LiH³⁺ along a magnetic field of 2.4e10 T

Nuclei of charges 3 and 1 are fixed on the z axis at −0.05 and 0.05, at distances r₁ and r₂ from the electron. In atomic units the nonrelativistic electron has H = ½(p + A)² − 50000 − 3/r₁ − 1/r₂, with A = 50000(−y, x, 0), so B = 100000, and the lowest Landau level is at 0. In the 3D continuum, enclose E, the lowest level with L_z = 0.

Bounds, including those on constants and percentages, are rounded outwards (lower ones down, upper ones up), as are the least and greatest depths. Gaps and percentages come from the printed numbers.

A share 0.018 of p²/2 holds the united charge's level n = 1 at −8/0.018, and lowers the Landau level by 50000(1 − √0.982) ≈ 452, so E ≥ −897.

The Landau level n costs 100000n. Let Vₙ(z) be the attraction's element between levels 0 and n. A unit charge at the origin has V₀ = √50000·g, with ζ = √50000·|z| and g = √π exp(ζ²) erfc ζ. That peaks at √(50000π) ≤ 397, where (Vₙ/V₀)² = 1/4, 9/64 and 25/256 for n = 1, 2, 3, and falls as 1/|z| − 0.00001/|z|³. On n ≥ 1, a computed matrix norm gives 1/r ≤ 1.61n√B, so the attraction uses at most 4·1.61/√100000 ≤ 0.021 of those levels' cost. Completing the square on them puts E between the lowest levels of the 1D wells V₀ (of all the nuclei) and
  W = V₀ + Y/0.979,  Y = Σ Vₙχₙ over all n ≥ 1.
Freezing z gives χₙ = Vₙ/(100000n), and Schur's test allows the smoothed χₙ = (100000n + ½p_z²)⁻¹Vₙ. The table's Y is summed from unrounded Vₙ.
z | axial attraction | V₀ | V₁ | V₂ | frozen Y | smoothed Y
−0.05 | ∞ | 1200 | 595 | 450 | 6.2 | 3.1
0 | 80.0 | 79.7 | 0.313 | 0.0036 | 9.8e-7 | 1.0e-6
0.05 | ∞ | 426 | 198 | 150 | 0.69 | 0.35
0.051 | 1030 | 343 | 122 | 78 | 0.20 | 0.16
0.052 | 529 | 285 | 78.6 | 42 | 0.075 | 0.076
0.054 | 279 | 210 | 36.1 | 14 | 0.014 | 0.019
0.058 | 153 | 139 | 10.6 | 2.3 | 0.0011 | 0.0018
0.07 | 75.0 | 73.8 | 1.11 | 0.068 | 1.2e-5 | 1.5e-5
0.13 | 29.2 | 29.1 | 0.0245 | 9.4e-5 | 6.0e-9 | 6.0e-9

The nodes of u″ = −q²u, q² = 2(depth + ε), count the levels below ε. Take ε = −223 with the frozen W's greatest depth in each step, and ε = −97 with V₀'s least. Start from u′/u = 16.8 and 13.9, for the depths 81.9 and 0 further left, and carry q and u′/u unrounded.
z | greatest | q | final u′/u | least | q | final u′/u
−0.09 to −0.07 | 155 | 11.7i | 14.6 | 81.6 | 5.55i | 11.4
−0.07 to −0.062 | 245 | 6.63 | 12.8 | 154 | 10.7 | 9.59
−0.062 to −0.056 | 426 | 20.1 | 9.60 | 243 | 17.1 | 7.41
−0.056 to −0.053 | 651 | 29.3 | 6.83 | 424 | 25.6 | 5.32
−0.053 to −0.051 | 953 | 38.2 | 3.85 | 648 | 33.2 | 3.08
−0.051 to −0.049 | 1206 | 44.3 | −0.0919 | 949 | 41.3 | −0.331
−0.049 to −0.047 | 953 | 38.2 | −3.02 | 649 | 33.2 | −2.54
−0.047 to −0.043 | 651 | 29.3 | −6.54 | 380 | 23.8 | −4.86
−0.043 to −0.037 | 382 | 17.8 | −8.80 | 230 | 16.3 | −6.66
−0.037 to −0.03 | 232 | 4.24 | −9.51 | 158 | 11.0 | −7.88
−0.03 to 0 | 160 | 11.2i | −8.09 | 79.6 | 5.90i | −8.94
0 to 0.04 | 126 | 13.9i | −1.48 | 74.3 | 6.74i | −11.0
0.04 to 0.055 | 428 | 20.2 | −8.01 | 125 | 7.48 | −14.2
Beyond 0.055 the depths 187 and 0 add a node if u′/u < −8.49 and −13.9. With 0 and 1 nodes, −223 ≤ E ≤ −97.

With fine steps, and χ₁ to χ_N smoothed and used in the trial f(z)(|0⟩ + Σχₙ|n⟩):
N | lower | upper | gap/binding | seconds
0 | −148.44 | −148.30 | 0.094% | 0.6
1 | −148.413 | −148.363 | 0.034% | 0.6
3 | −148.407 | −148.380 | 0.018% | 0.7
10 | −148.405 | −148.386 | 0.013% | 0.7
40 | −148.405 | −148.388 | 0.011% | 0.6
Relative gaps use the electron's binding energy at the best upper bound, 148.388, or about 4040 eV. The adiabatic approximation, which keeps V₀ alone, has its level between −148.315 and −148.302. So the fine steps account for a gap of at most 0.0088%, and that approximation misses between 0.049% and 0.070% of the binding. The binding energy is overstated 6.0 times by the shared kinetic energy.

The adiabatic state has ⟨V₀⟩ ≈ 207, ⟨z⟩ ≈ −0.040 and √⟨z²⟩ ≈ 0.0680 (uncertified), and rms distance from the axis √(2/100000) ≈ 0.00447.

At spacing R the nuclei repel with 3/R:
R | E from | to | total from | to
0.025 | −186.73 | −186.71 | −66.73 | −66.71
0.05 | −169.20 | −169.17 | −109.20 | −109.17
0.075 | −156.65 | −156.63 | −116.65 | −116.63
0.1 | −148.41 | −148.38 | −118.41 | −118.38
0.15 | −139.88 | −139.86 | −119.88 | −119.86
0.2 | −136.47 | −136.45 | −121.47 | −121.45
0.4 | −133.16 | −133.14 | −125.66 | −125.64
These points don't bracket a minimum. A lone Li²⁺ with L_z = 0 has its lowest level between −130.61 and −130.59, below every total here.